Uncertainty principles compared for a linear-plus-quadratic potential in two dimensions

A particle in two dimensions has H = −∇² + V with V = 9r² + r/2 (ħ²/2m = 1). E₀ is its lowest energy with angular momentum ℓ = 3. Find which inequalities for the kinetic energy T bound E₀, and how well.

Bounds are rounded outwards (lower ones down, upper ones up). Gaps and percentages come from the rounded numbers as printed.

Writing ψ = r³e^(3iθ)f(r) makes f a radial function in 8 dimensions, with ∇²f = f″ + 7f′/r and weight r⁷.

The radial field r^q has divergence (q + 7)r^(q − 1), so Cauchy–Schwarz gives 4T⟨r^(2q)⟩ ≥ (q + 7)²⟨r^(q − 1)⟩². The power means ⟨r^k⟩^(1/k) grow with k.

Hardy, q = −1. T ≥ 9⟨1/r²⟩, so H ≥ U = 9r² + r/2 + 9/r², and
  r²(U − 147/8) = 9r⁴ + r³/2 − 147r²/8 + 9 = (r − 1)²(9r² + 37r/2 + 17/2) + (9/8)(r − 2/3)² ≥ 0
gives E₀ ≥ 147/8 = 18.375.

Coulomb, q = 0. With s = 1/⟨1/r⟩, T ≥ 49/(4s²), while ⟨r²⟩ ≥ s² and ⟨r⟩ ≥ s. So ⟨H⟩ ≥ F = 9s² + s/2 + 49/(4s²), and
  s²(F − 43/2) = 9s⁴ + s³/2 − 43s²/2 + 49/4 = s(s − 13/12)²(9s + 20) + (541/48)(s − 1690/1623)² + 859/29214 ≥ 0
gives E₀ ≥ 43/2 = 21.5.

Intermediate, q = 1/2. With s = ⟨r⟩, ⟨1/√r⟩² ≥ 1/s and T ≥ 225/(16s²), while ⟨r²⟩ ≥ s² and ⟨r⟩ = s. So ⟨H⟩ ≥ F = 9s² + s/2 + 225/(16s²), and
  s²(F − 23) = 9s⁴ + s³/2 − 23s² + 225/16 = (s − 9/8)²(9s² + 83s/4 + 14719/2368) + (225/37)(s − 323/320)² ≥ 0
gives E₀ ≥ 23.

Heisenberg, q = 1. With s = √⟨r²⟩, T ≥ 16/s². But ⟨r⟩ ≤ s points the wrong way for r/2, so the minimum of 9s² + s/2 + 16/s², about 24.58, is not shown to be a bound.

Upper bound. The mean energy of any trial state is at least E₀. The state f = e^(−a²r²/2) has ⟨rⁿ⁺²⟩/⟨rⁿ⟩ = (n + 8)/(2a²) and ⟨r⟩ = 35√π/(32a), and kinetic energy 4a². So ⟨H⟩ = 4a² + 36/a² + 35√π/(64a), which has a minimum near a = 1.74, and a = 7/4 gives E₀ ≤ 49/4 + 576/49 + 5√π/16 < 24.559.

So 23.000 ≤ E₀ ≤ 24.559, a gap of 6.3% of the height above the bottom of the well. Numerically (uncertified) E₀ ≈ 24.5580. On the same scale the lower bounds 18.375, 21.500 and 23.000 miss it by 25%, 12% and 6.3%, and the upper by 0.0041%.